Thermal correlation of the spin-½ XXZ model on the CdSO₄ net with two types of bond at T = 16

The infinite CdSO₄ net has sites A and B in each cell (x,y,z). With a bare letter meaning cell 0, the bonds of type 1 are the translates of A–A(0,1,0), A–B and A–B(0,0,−1); those of type 2 are the translates of B–B(1,0,0). Each site has Pauli matrices X, Y, Z, and H is the sum of −XᵢXⱼ − YᵢYⱼ − (1/2) ZᵢZⱼ over bonds of type 1 and −2 XᵢXⱼ − 2 YᵢYⱼ − ZᵢZⱼ over bonds of type 2. Bound ⟨X₁X₂⟩, where spin 1 is on B and spin 2 is on B(1,0,0), in any equilibrium state at temperature T = 16 that has all of H's symmetries.

Bounds are rounded outwards (lower ones down, upper ones up), unless marked "about". Gaps come from the printed numbers.

In equilibrium no local operator a can lower the free energy, which gives the energy–entropy balance ⟨a†[H,a]⟩/T ≥ ⟨a†a⟩ ln(⟨a†a⟩/⟨aa†⟩). The right side is convex, and so at least its tangent (1 + t)⟨a†a⟩ − c⟨aa†⟩ whenever c ≥ eᵗ.

Number the nearby sites 3 = A, 4 = A(0,0,1), 5 = B(−1,0,0), 6 = A(1,0,0), 7 = A(1,0,1), 8 = B(2,0,0). Then [H, X₁] = 2iZ₁Y₃ − iY₁Z₃ + 2iZ₁Y₄ − iY₁Z₄ + 4iZ₁Y₂ + 4iZ₁Y₅ − 2iY₁Z₂ − 2iY₁Z₅ and [H, Z₁] = 2iY₁X₃ − 2iX₁Y₃ + 2iY₁X₄ − 2iX₁Y₄ + 4iY₁X₂ + 4iY₁X₅ − 4iX₁Y₂ − 4iX₁Y₅, and so on. Symmetry, with complex conjugation, reduces the averages needed below to m₁ = ⟨X₁X₂⟩, m₂ = ⟨Z₁Z₂⟩, m₃ = ⟨X₁X₃⟩, m₄ = ⟨Z₁Z₃⟩, m₅ = ⟨Z₂Z₃⟩, m₆ = ⟨Z₂Z₅⟩, m₇ = ⟨X₂X₃⟩ and m₈ = ⟨X₂X₅⟩. Each inequality is scaled to whole numbers.

For a lower bound:
a = X₁X₂ − Y₁Y₂ has ⟨a†a⟩ = 2 + 2m₂, ⟨aa†⟩ = 2 + 2m₂ and ⟨a†[H,a]⟩ = 16m₁ + 8m₂ + 16m₃ + 8m₄ + 8m₅ + 8m₆, and with t = 0, c = 1 gives 2m₁ + m₂ + 2m₃ + m₄ + m₅ + m₆ ≥ 0.
a = X₁X₂ + Y₁Y₂ − Z₁Z₂ has ⟨a†a⟩ = 3 + 4m₁ − 2m₂, ⟨aa†⟩ = 3 + 4m₁ − 2m₂ and ⟨a†[H,a]⟩ = 32m₁ + 8m₂ + 32m₃ + 8m₄ − 8m₅ − 8m₆ + 32m₇ + 32m₈, and with t = 0, c = 1 gives 4m₁ + m₂ + 4m₃ + m₄ − m₅ − m₆ + 4m₇ + 4m₈ ≥ 0.
a = X₂ + X₁ − iY₁Z₂ − iZ₁Y₂ has ⟨a†a⟩ = 4 + 4m₂, ⟨aa†⟩ = 4 + 8m₁ − 4m₂ and ⟨a†[H,a]⟩ = −8 + 32m₁ + 32m₃ + 8m₄ + 8m₅ + 8m₆, and with t = 1/8, c = 17/15 gives −14 + 332m₁ − 271m₂ + 60m₃ + 15m₄ + 15m₅ + 15m₆ ≥ 0.
a = Z₂ − iX₁Y₂ + iY₁X₂ − Z₁ has ⟨a†a⟩ = 4 − 8m₁ − 4m₂, ⟨aa†⟩ = 4 + 8m₁ − 4m₂ and ⟨a†[H,a]⟩ = −32 + 96m₁ + 40m₂ + 32m₃ + 8m₄ − 8m₅ − 8m₆ − 32m₇ − 32m₈, and with t = 1/4, c = 9/7 gives −26 + 368m₁ + 33m₂ + 28m₃ + 7m₄ − 7m₅ − 7m₆ − 28m₇ − 28m₈ ≥ 0.
The positive operator (1 − X₁X₃)(1 − Y₁Y₃) gives 1 − 2m₃ − m₄ ≥ 0.
Added with weights 54, 34, 1, 5, 135, these make −9 + 2416m₁ − 18m₂ + 174m₃ + 3m₄ − 4m₇ − 4m₈ ≥ 0. As no m exceeds 1 in size, m₁ ≥ −97/1208, about −0.080.

For an upper bound:
a = X₁X₂ + Y₁Y₂ + Z₁Z₂ has ⟨a†a⟩ = 3 − 4m₁ − 2m₂, ⟨aa†⟩ = 3 − 4m₁ − 2m₂ and ⟨a†[H,a]⟩ = 32m₁ + 8m₂ + 32m₃ + 8m₄ − 8m₅ − 8m₆ − 32m₇ − 32m₈, and with t = 0, c = 1 gives 4m₁ + m₂ + 4m₃ + m₄ − m₅ − m₆ − 4m₇ − 4m₈ ≥ 0.
a = X₂ + X₁ + iY₁Z₂ has ⟨a†a⟩ = 3 + 4m₁ − 2m₂, ⟨aa†⟩ = 3 + 2m₂ and ⟨a†[H,a]⟩ = 4 + 32m₁ + 4m₂ + 20m₃ + 6m₄ − 4m₅ − 4m₆ + 8m₇ + 8m₈, and with t = 1/2, c = 5/3 gives 18 − 96m₁ + 158m₂ + 30m₃ + 9m₄ − 6m₅ − 6m₆ + 12m₇ + 12m₈ ≥ 0.
a = Z₂ + iX₁Y₂ − iY₁X₂ − Z₁ has ⟨a†a⟩ = 4 + 8m₁ − 4m₂, ⟨aa†⟩ = 4 − 8m₁ − 4m₂ and ⟨a†[H,a]⟩ = 32 + 96m₁ − 24m₂ + 32m₃ + 8m₄ − 8m₅ − 8m₆ + 32m₇ + 32m₈, and with t = 1, c = 11/4 gives 10 − 64m₁ − 9m₂ + 4m₃ + m₄ − m₅ − m₆ + 4m₇ + 4m₈ ≥ 0.
The positive operator (1 + Z₂Z₃)(1 + Z₁Z₃) gives 1 + m₂ + m₄ + m₅ ≥ 0.
The positive operator (1 − X₁X₃)(1 − Y₁Y₃) gives 1 − 2m₃ − m₄ ≥ 0.
Added with weights 28, 1, 26, 59, 121, these make 458 − 1648m₁ + 11m₂ + 4m₃ + m₄ − m₅ − 60m₆ + 4m₇ + 4m₈ ≥ 0. As no m exceeds 1 in size, m₁ ≤ 543/1648, about 0.329.

Imposing this for every a on k connected sites, at 12 equally spaced t up to ±0.6875, with stationarity and positive density matrices on k + 1 sites, is a semidefinite program. Gaps are relative to a 14-site cluster's uncertified 0.11.
k | shapes of k sites | unknown averages | m₁ ≥ | m₁ ≤ | gap | time
1 | 2 | 6 | −0.377 | 1.000 | 1252% | 0.1 s
2 | 3 | 18 | 0.055 | 0.209 | 140% | 0.2 s
3 | 6 | 194 | 0.084 | 0.154 | 64% | 4 s

At k = 3, the range is [−0.701, 0.701] without the balance inequalities, [0.081, 0.269] with only the negative t, [0.073, 0.155] with only the positive t, and [0.082, 0.160] with four t up to ±0.5625. Leaving out stationarity changes neither end by as much as 0.001. At other temperatures, with the t spaced to suit, it is [0.028, 0.033] at T = 64, [0.052, 0.069] at T = 32, [0.103, 0.363] at T = 8 and [0.074, 0.626] at T = 4.